Consistent marginals for the spin-1 Heisenberg chain with a Dzyaloshinskii–Moriya term

Each site n ∈ ℤ has a spin Sₙ of length 1 (ħ = 1), and

H = Σₙ [Sₙ·Sₙ₊₁ + 0.5 (SᶻₙSˣₙ₊₁ − SˣₙSᶻₙ₊₁)].

Bound the ground-state energy per site, e, by requiring a cluster's density matrix to look translation invariant.

Gaps and percentages come from the printed, rounded numbers.

On S₁S₂S₃, sharing each term equally among its copies gives

K = (1/2) (S₁·S₂ + S₂·S₃) + (1/4) (Sᶻ₁Sˣ₂ − Sˣ₁Sᶻ₂ + Sᶻ₂Sˣ₃ − Sˣ₂Sᶻ₃),

whose translates add up to H. The lowest of the 27 levels of K is −(1 + √31)/4 ≈ −1.64194. So e ≥ −1.6420 (bounds are verified and rounded outwards). Averaged over translations, the true state has the same reduced density matrix (marginal) on S₁S₂ and S₂S₃, and minimizing ⟨K⟩ under that condition raises the bound to −1.6222. To see what matters, each row below requires one more operator to have the same mean on all its copies in the cluster. Each was picked for its gain and simplicity, from up to 13 tried at that step.

operator | copies' means in the previous optimal density matrix | e ≥ | part of the full gain so far
(Sᶻₙ)² | 0.784, 0.705, 0.784 | −1.6303 | 59%
(Sˣₙ)² | 0.771, 0.698, 0.771 | −1.6222 | 100%

The multipliers of these conditions add terms that cancel between translates. Rounded, they give the certificate

K′ = 0.5 S₁·S₂ + 0.5 S₂·S₃ + 0.25 (Sᶻ₁Sˣ₂ − Sˣ₁Sᶻ₂) + 0.25 (Sᶻ₂Sˣ₃ − Sˣ₂Sᶻ₃) + 0.07 (Sᶻ₁)² − 0.14 (Sᶻ₂)² + 0.07 (Sᶻ₃)² + 0.07 (Sˣ₁)² − 0.14 (Sˣ₂)² + 0.07 (Sˣ₃)².

The lowest of the 27 levels of K′ is −1.62222. So e ≥ −1.6223. The last row's −1.6222 uses the multipliers before rounding, in a separate certificate.

Matrix-product states of bond dimension χ give e ≤ −1.440 (χ = 2), −1.480 (χ = 4), −1.514 (χ = 8) and −1.515 (χ = 16 to 32). The best product state found has −1.118, so the correlation energy is about 0.397. The table's three lower bounds impose no condition, equal means for the terms of H, and equal marginals. The gap from the third to −1.515 is given relative to the correlation energy.

cluster | states | no condition | terms of H | marginals | gap | time
S₁S₂ | 9 | −2.159 | −2.159 | −2.159 | 162% | 0.01 s
S₁S₂S₃ | 27 | −1.6420 | −1.6420 | −1.6222 | 27% | 0.01 s
S₁…S₄ | 81 | −1.67301 | −1.622 | −1.621 | 27% | 0.07 s

Hence −1.621 ≤ e ≤ −1.515. The lower bound comes from the marginals on S₁…S₄, by a separate certificate that is not printed. On S₁…S₄, operators outside H close 0.9% of the gap left at −1.622.

uncertified mean | optimum on 3 spins | on 4 | trial state
Sₙ·Sₙ₊₁ | −1.384 | −1.387 | −1.294
SᶻₙSˣₙ₊₁ − SˣₙSᶻₙ₊₁ | −0.477 | −0.468 | −0.442
(Sᶻₙ)² | 0.691 | 0.683 | 0.685
(Sˣₙ)² | 0.691 | 0.683 | 0.685

The optimum has entropy 1.54 bits on S₁S₂S₃ but 1.85 on S₁S₂, a drop that no translation-invariant state can have. On S₁…S₄ the drop is 1.6 bits.

With coefficient g on O = SᶻₙSˣₙ₊₁ − SˣₙSᶻₙ₊₁, equal marginals within S₁…S₄ and freshly optimized trial states with χ ≤ 16 give:

g | e ≥ | e ≤ | product state | gap | ⟨O⟩ at the optimum | in the trial state
0.25 | −1.531 | −1.430 | −1.031 | 25% | −0.246 | −0.231
0.5 | −1.621 | −1.515 | −1.118 | 27% | −0.468 | −0.442
0.75 | −1.762 | −1.648 | −1.250 | 29% | −0.647 | −0.615
1 | −1.941 | −1.819 | −1.414 | 30% | −0.782 | −0.744
1.5 | −2.378 | −2.234 | −1.803 | 33% | −0.947 | −0.901